A Peierls distortion of the Hubbard model on a chain with four-rings, pentagons and four sites per cell at n = 1

Spin-½ electrons move on an infinite one-dimensional lattice with sites A, B, C and D in each cell. Each cell's bonds, with the far end's cell offset in brackets, are of three types:
  α: A–B, A–D, A–B(1), A–D(1)
  β: B–C, C–D
  γ: C–C(1)
Coordination numbers are 4 for A and C, and 3 for B and D.

  H = −Σ_bonds t T_ij + Σ_sites U d_i,

with T_ij = Σ_σ (c†_iσ c_jσ + h.c.), n_i = n_i↑ + n_i↓ and d_i = n_i↑ n_i↓. Here t = 1 and U = 8. There is n = 1 electron per site, and e is the ground-state energy per site. A static distortion multiplies t by 1 + u on A–B and A–D, and by 1 − u on A–B(1) and A–D(1), at an elastic cost Ku² per site, with |u| ≤ 1. For which K does the minimum of Φ = e(u) + Ku² provably lie at u ≠ 0, and where?

Bounds on e, Φ and |u| are rounded outwards (lower ones down, upper ones up), and the limits on K down. Gaps come from the printed numbers.

Lower bounds come from Anderson's argument. In a symmetry-averaged state equivalent terms have equal means, so one cell of H − μ Σ n_i has the same mean as any cluster operator h with the same total coefficient for each type of term. That mean is at least the lowest level of h over all particle numbers, or the sum of these if several clusters share h. The equivalent sites are B ~ D. At u ≠ 0 only the symmetries that keep the distortion count, so some types split. The coefficients are optimized on the sites A0 A1 B1 C1 (I) and B0 C0 D0 C1 (II), and then on A0 B0 C0 D0 A1 B1 C1 D1, there with T_ij and S_i·S_j allowed on further pairs (S_i the spin at i), in 6 s a point. Sites are named by position, so B1 is site B of cell 1. Upper bounds are from matrix-product states of bond dimension up to 56. The gap between the two is given relative to the energy 0.439 that the undistorted trial state gains over uncorrelated sites, filled at random so as to minimize just the on-site terms. These have energy 0.

At u = 0, with sites numbered from 1 as listed, the coefficients on four sites, at μ = 4, round to
  h on I = −4(T_13 + T_23)/2 − 1.09 T_34 + 8(d_1 + d_2)/2 + 16 d_3 − 0.16 d_4 − 4(n_1 + n_2)/2 − 8 n_3 + 0.08 n_4.
  h on II = −0.91(T_12 + T_23)/2 − T_24 + 6.46 d_2 + 1.7 d_4 − 3.23 n_2 − 0.85 n_4.
With 0, 1, 2, … electrons the lowest levels are about 0.00, −9.23, −12.99, −14.432, −14.434, −14.432, −12.99, −9.23, 0.00 on I; 0.00, −3.69, −5.090, −5.133, −5.133, −5.133, −5.090, −3.69, 0.00 on II. The proved minima give e ≥ [−14.4339 − 5.1328 + 4 × 4]/4 ≥ −0.892.

At u = 0.5, the coefficients on four sites, at μ = 4, round to
  h on I = −3 T_23 − 1.19 T_34 − T_13 + 0.03 d_1 + 7.97 d_2 + 16 d_3 − 0.03 d_4 − 0.02 n_1 − 3.98 n_2 − 8 n_3 + 0.02 n_4.
  h on II = −0.81(T_12 + T_23)/2 − T_24 + 6.22 d_2 + 1.81 d_4 − 3.11 n_2 − 0.91 n_4.
The levels are about 0.00, −9.79, −14.84, −14.920, −14.921, −14.919, −14.84, −9.79, 0.01 on I; 0.00, −3.58, −5.000, −5.030, −5.030, −5.030, −5.000, −3.59, −0.01 on II. The proved minima give e ≥ [−14.9208 − 5.0301 + 4 × 4]/4 ≥ −0.988.

The table's other lower bounds, including all those on 8 sites, come from separate certificates that are not shown. Unless stated otherwise, what follows uses the better lower bound in each row.
u | lower bound, 4 sites | lower bound, 8 sites | upper bound | gap
0 | −0.892 | −0.576 | −0.439 | 31%
0.1 | −0.895 | −0.586 | – | –
0.2 | −0.903 | −0.600 | −0.472 | 29%
0.3 | −0.919 | −0.620 | −0.498 | 28%
0.4 | −0.948 | −0.645 | −0.529 | 26%
0.5 | −0.988 | −0.675 | −0.563 | 26%
0.6 | −1.038 | −0.710 | −0.601 | 25%
0.8 | −1.161 | −0.793 | −0.686 | 24%
1 | −1.307 | −0.890 | – | –

The lattice distorts if some trial state has Φ below the lower bound at u = 0:
  u = 0.2: −0.472 is too high
  u = 0.3: −0.498 is too high
  u = 0.4: −0.529 is too high
  u = 0.5: −0.563 is too high
  u = 0.6: (−0.576 + 0.601)/0.6² proves it for K < 0.069
  u = 0.8: (−0.576 + 0.686)/0.8² proves it for K < 0.171
So u ≠ 0 for every K < 0.171. The bound from four sites would prove nothing. If the trial energy at u = 0 were exact, the limit would be 0.825.

A symmetry reverses u, and e is concave in u since H is linear in it. So between grid points e lies above the chords of the lower bounds. At K = 0.14 the best trial state has Φ ≤ −0.686 + 0.14 × 0.8² ≤ −0.596.
range of u | slope of the chord | Φ is at least | verdict
0 to 0.1 | −0.1 | −0.585 | excluded
0.1 to 0.2 | −0.14 | −0.595 | excluded
0.2 to 0.3 | −0.2 | −0.608 | possible
0.3 to 0.4 | −0.25 | −0.623 | possible
0.4 to 0.5 | −0.3 | −0.640 | possible
0.5 to 0.6 | −0.35 | −0.660 | possible
0.6 to 0.8 | −0.415 | −0.704 | possible
0.8 to 1 | −0.485 | −0.750 | possible
Solving for the crossings, and rounding outwards, leaves 0.21 ≤ |u| ≤ 1.

At K = 0.095, u = 0.8 gives Φ ≤ −0.625, which leaves 0.37 ≤ |u| ≤ 1. At K = 0.3, u = 0.8 gives Φ ≤ −0.494, which leaves every u. At K = 0.9, u = 0 gives Φ ≤ −0.439, which leaves |u| ≤ 0.52.